Certifying the spin gap of 1,5-naphthyridine in the Hubbard model

The molecule is C₈H₆N₂, with the SMILES c1cnc2cccnc2c1. Its 10 heavy atoms, numbered in that order, have one π orbital each, and the 11 bonds are 1–2–…–10, 1–10 and 4–9. The Hamiltonian is H = −t Σ hᵢⱼ + Σ εᵢnᵢ + U Σ nᵢ↑nᵢ↓, where hᵢⱼ = Σσ (c†ᵢσ cⱼσ + h.c.) hops along a bond. Here t = 1 and U = 4, so energies are in units of t. The site energy εᵢ is −0.5 on nitrogens 3 and 8, and 0 elsewhere.

For 10 π electrons in this finite lattice model, E(S) is the lowest energy with total spin S. Which spin lies lowest, and by how much?

Bounds are rounded outwards (lower ones down, upper ones up). Gaps and percentages come from the rounded numbers.

The Hückel levels are −2.410, −1.746, −1.430, −1, −0.807, 0.450, 1, 1.141, 1.577 and 2.226, so 10 free electrons close a shell below a gap of 1.257. Atom by atom, the frontier orbitals are (0.28, −0.21, −0.44, 0.07, 0.43, 0.28, −0.21, −0.44, 0.07, 0.43) at −0.807 and (0.25, 0.31, −0.39, 0.06, 0.43, −0.25, −0.31, 0.39, −0.06, −0.43) at 0.450. The table has the first four of the six possible spins.

S | multiplets | free electrons | E(S) ≤ (Lanczos vector)
0 | 19,404 | −14.79 | −7.406
1 | 29,700 | −13.53 | −6.830
2 | 12,375 | −11.53 | −5.832
3 | 1,925 | −8.96 | −4.526

The trial states suggest Δ = E(1) − E(0) ≈ 0.576, but a positive lower bound on Δ needs a lower bound on E(1) above −7.406. We minimize ⟨H⟩ over moments for which ⟨A†B⟩ is a positive semidefinite matrix, and verify the dual solution in interval arithmetic. The sector enters as ⟨A†Z⟩ = 0 for Z = Σnᵢ − 10 and the total Sᶻ − S and S⁺, which annihilate a multiplet's top state. Moments are averaged over the symmetry (1↔6, 2↔7, 3↔8, 4↔9, 5↔10). Rung 0 draws A and B from 1, cᵢσ, nᵢ, nᵢ↑nᵢ↓, cᵢ↑cᵢ↓ and the spins Sᵢ, and each later rung adds a family, all together with adjoints, spin-rotated images and i ↔ j.

rung | added | moments | seconds | E(0) ≥ | E(1) ≥ | Δ ≥ | Δ ≤
0 | – | 180 and 325 | 0.4 | −14.684 | −13.448 | −6.042 | 7.854
1 | nᵢ↓cᵢ↑ on the 10 atoms | 250 and 465 | 0.5 | −8.310 | −7.791 | −0.385 | 1.480
2 | Sᶻᵢcⱼ↑ + S⁻ᵢcⱼ↓ on the 11 bonds | 534 and 1054 | 2.5 | −7.830 | −7.284 | 0.122 | 1.000
3 | Sᶻᵢcₖ↑ + S⁻ᵢcₖ↓ on the 14 pairs i, k two bonds apart | 1149 and 2422 | 16 | −7.686 | −7.179 | 0.227 | 0.856
4 | c†ⱼ↓cᵢ↑cᵢ↓ on the 11 bonds | 1786 and 3755 | 34 | −7.680 | −7.163 | 0.243 | 0.850
5 | c†ᵢσ cⱼσ′ and cᵢσ cⱼσ′ on the 11 bonds | 2040 and 4444 | 50 | −7.661 | −7.137 | 0.269 | 0.831

Rung 2 is the first to prove Δ > 0, and the last bracket is 98% as wide as the expected gap. For the other spins, rung 1 without the condition on S⁺ gives E(S) ≥ −6.704 for all S ≥ 2. So the ground state is a singlet, and these bounds put every other spin at least 0.269 higher. The differences of each rung's two lower bounds, 0.519, 0.546, 0.507, 0.517 and 0.524 from rung 1 on, are only estimates. At rung 2, a rotation-invariant mixture with only ⟨S²⟩ ≥ 2 has 534 moments and gives E(1) ≥ −7.851, a loss of 0.567. Keeping Sᶻ = 1 but dropping the condition on S⁺ gives −7.298, a loss of 0.014.

Some uncertified moments at rung 5, beside the symmetry-averaged trial states', are:

moment | S = 0, optimum | S = 0, trial | S = 1, optimum | S = 1, trial
⟨Sᶻ₁⟩ | 0.000 | 0.000 | 0.079 | 0.067
⟨Sᶻ₂⟩ | 0.000 | 0.000 | 0.079 | 0.068
⟨Sᶻ₃⟩ | 0.000 | 0.000 | 0.161 | 0.182
⟨Sᶻ₄⟩ | 0.000 | 0.000 | 0.018 | −0.001
⟨Sᶻ₅⟩ | 0.000 | 0.000 | 0.163 | 0.185
⟨h₁₂⟩ | 0.967 | 0.949 | 1.025 | 1.077
⟨h₁,₁₀⟩ | 1.125 | 1.151 | 0.886 | 0.823
⟨h₂₃⟩ | 1.127 | 1.153 | 0.890 | 0.827
⟨h₃₄⟩ | 0.926 | 0.888 | 0.901 | 0.898
⟨h₄₅⟩ | 0.923 | 0.885 | 0.895 | 0.891
⟨h₄₉⟩ | 0.879 | 0.940 | 0.815 | 0.793
electrons per orbital at −1.000 | 1.743 | 1.747 | 1.635 | 1.650
electrons per orbital at −0.807 | 1.638 | 1.657 | 1.268 | 1.207
electrons per orbital at 0.450 | 0.365 | 0.344 | 0.743 | 0.799
electrons per orbital at 1.000 | 0.252 | 0.250 | 0.352 | 0.347

For other values of U the first rungs give these lower bounds on Δ.

U | E(0) ≤ | E(1) ≤ | difference | rung 1 | rung 2 | rung 3
1 | −12.425 | −11.326 | 1.099 | 0.880 | 0.992 | 1.011
2 | −10.402 | −9.475 | 0.927 | 0.375 | 0.674 | 0.711
8 | −4.580 | −4.324 | 0.256 | −0.678 | −0.197 | −0.032
16 | −2.853 | −2.729 | 0.124 | −0.434 | −0.158 | −0.023